Certifying the spin gap of a C₁₂H₁₂ non-Kekulé diradical with one octagon in the Pariser–Parr–Pople model

The molecule is C₁₂H₁₂, with the SMILES [CH2]C([CH2])=CC1=CC=CC=CC=C1. Its 12 carbons, numbered in that order, have one π orbital each, and the 12 bonds are 1–2–3, 4–5–…–12, 2–4 and 5–12. The Hamiltonian is H = −t Σ hᵢⱼ + U Σ nᵢ↑nᵢ↓ + Σ Vᵢⱼ(nᵢ − 1)(nⱼ − 1), where hᵢⱼ = Σσ (c†ᵢσ cⱼσ + h.c.) hops along a bond. Here t = 2.4 eV and U = 8 eV. The geometry is idealized as flat, with bonds of 1.4 Å, regular rings, radial bonds from the rings and 120° angles in the chains; 1–2–4–5 and 2–4–5–12 are trans. The last sum has each pair of atoms once. At r Å apart, Vᵢⱼ is the screened form U/(2√(1 + 0.6117r²)) rounded to 0.01 eV, which at the shortest distances gives 2.70 eV at 1.40 Å, 1.98 eV at 2.24 Å and 1.93 eV at 2.328 Å.

For 12 π electrons in this finite lattice model, E(S) is the lowest energy with total spin S. Which spin lies lowest, and by how much?

Bounds are rounded outwards (lower ones down, upper ones up). Gaps and ratios come from the rounded numbers.

The Hückel levels are ±5.1784, ±4.3005, ±3.3941 (twice), ±0.8779 and 0 (twice) eV, so 12 free electrons leave an open shell, with two in the two orbitals at 0 eV. That level is spanned by |1⟩ − |3⟩ and |6⟩ − |8⟩ + |10⟩ − |12⟩, which share no atom. Atoms 1, 3, 4, 6, 8, 10 and 12 form one sublattice, against five in the other, so Ovchinnikov's rule suggests S = 1. The table has the first four of the seven possible spins.

S | multiplets | free electrons | E(S) ≤ (Lanczos vector)
0 | 226,512 | −34.29 | −21.596
1 | 382,239 | −34.29 | −21.749
2 | 196,625 | −32.53 | −20.593
3 | 44,044 | −25.75 | −16.360

The trial states suggest Δ = E(0) − E(1) ≈ 0.153 eV, but a positive lower bound on Δ needs a lower bound on E(0) above −21.749 eV. We minimize ⟨H⟩ over moments for which ⟨A†B⟩ is a positive semidefinite matrix, and verify the dual solution in interval arithmetic. The sector enters as ⟨A†Z⟩ = 0 for Z = Σnᵢ − 12 and the total Sᶻ − S and S⁺, which annihilate a multiplet's top state. Moments are averaged over particle–hole conjugation. Rung 0 draws A and B from 1, cᵢσ, nᵢ, nᵢ↑nᵢ↓, cᵢ↑cᵢ↓ and the spins Sᵢ, and each later rung adds a family, all together with adjoints, spin-rotated images and i ↔ j.

rung | added | moments | seconds | E(0) ≥ | E(1) ≥ | Δ ≥ | Δ ≤
0 | – | 311 and 552 | 0.3 | −34.290 | −34.290 | −12.541 | 12.694
1 | nᵢ↓cᵢ↑ on the 12 atoms | 408 and 750 | 0.5 | −25.056 | −24.591 | −3.307 | 2.995
2 | c†ᵢσ cⱼσ′ and cᵢσ cⱼσ′ on the 12 bonds | 882 and 1874 | 4.4 | −23.863 | −23.486 | −2.114 | 1.890
3 | Sᶻᵢcⱼ↑ + S⁻ᵢcⱼ↓ on the 12 bonds | 1226 and 2562 | 8.8 | −22.793 | −22.655 | −1.044 | 1.059
4 | nᵢcⱼ↑ on the 12 bonds | 1778 and 3680 | 28 | −22.650 | −22.532 | −0.901 | 0.936

No rung proves Δ > 0: the last leaves 1.054 eV between the bounds on E(0), which is 6.9 times the expected gap. The differences of each rung's two lower bounds, −0.465, −0.377, −0.138 and −0.118 eV from rung 1 on, are only estimates, and rungs 1, 2, 3 and 4 have the sign opposite to the trial states'.

Fixing Sᶻ = 0 alone could never prove this order, since the triplet has such a component too. At rung 2 the bound with no condition on the spin is −23.974 eV, against −23.863 eV for S = 0.

Some uncertified moments at rung 4, beside the trial states', are:

moment | S = 0, optimum | S = 0, trial | S = 1, optimum | S = 1, trial
⟨Sᶻ₁⟩ | 0.000 | 0.000 | 0.293 | 0.319
⟨Sᶻ₂⟩ | 0.000 | 0.000 | −0.068 | −0.090
⟨Sᶻ₃⟩ | 0.000 | 0.000 | 0.292 | 0.317
⟨Sᶻ₄⟩ | 0.000 | 0.000 | 0.119 | 0.142
⟨Sᶻ₅⟩ | 0.000 | 0.000 | −0.029 | −0.079
⟨Sᶻ₆⟩ | 0.000 | 0.000 | 0.122 | 0.166
⟨Sᶻ₇⟩ | 0.000 | 0.000 | −0.024 | −0.089
⟨Sᶻ₈⟩ | 0.000 | 0.000 | 0.110 | 0.165
⟨h₁₂⟩ | 1.109 | 1.168 | 1.108 | 1.140
⟨h₂₃⟩ | 1.110 | 1.177 | 1.109 | 1.146
⟨h₂₄⟩ | 0.927 | 0.722 | 0.920 | 0.825
⟨h₄₅⟩ | 1.203 | 1.356 | 1.163 | 1.256
⟨h₅₆⟩ | 0.906 | 0.795 | 0.922 | 0.851
⟨h₅,₁₂⟩ | 0.904 | 0.793 | 0.920 | 0.847
⟨h₆₇⟩ | 1.250 | 1.340 | 1.233 | 1.275
⟨h₇₈⟩ | 1.086 | 1.010 | 1.092 | 1.044
electrons per orbital at −3.3941 | 1.922 | 1.901 | 1.920 | 1.905
electrons per orbital at −0.8779 | 1.675 | 1.765 | 1.609 | 1.649
electrons per orbital at 0.0000 | 1.000 | 1.000 | 1.000 | 1.000
electrons per orbital at 0.8779 | 0.325 | 0.235 | 0.391 | 0.351

For the plain Hubbard model on the same graph, in units of t, the first rungs give these lower bounds on Δ.

model | E(1) ≤ | E(0) ≤ | difference | rung 1 | rung 2 | rung 3
Hubbard, U = 1t | −11.702 | −11.694 | 0.008 | −0.392 | −0.367 | −0.153
Hubbard, U = 2t | −9.579 | −9.541 | 0.038 | −0.811 | −0.757 | −0.306
Hubbard, U = 4t | −6.629 | −6.516 | 0.113 | −1.290 | −1.172 | −0.451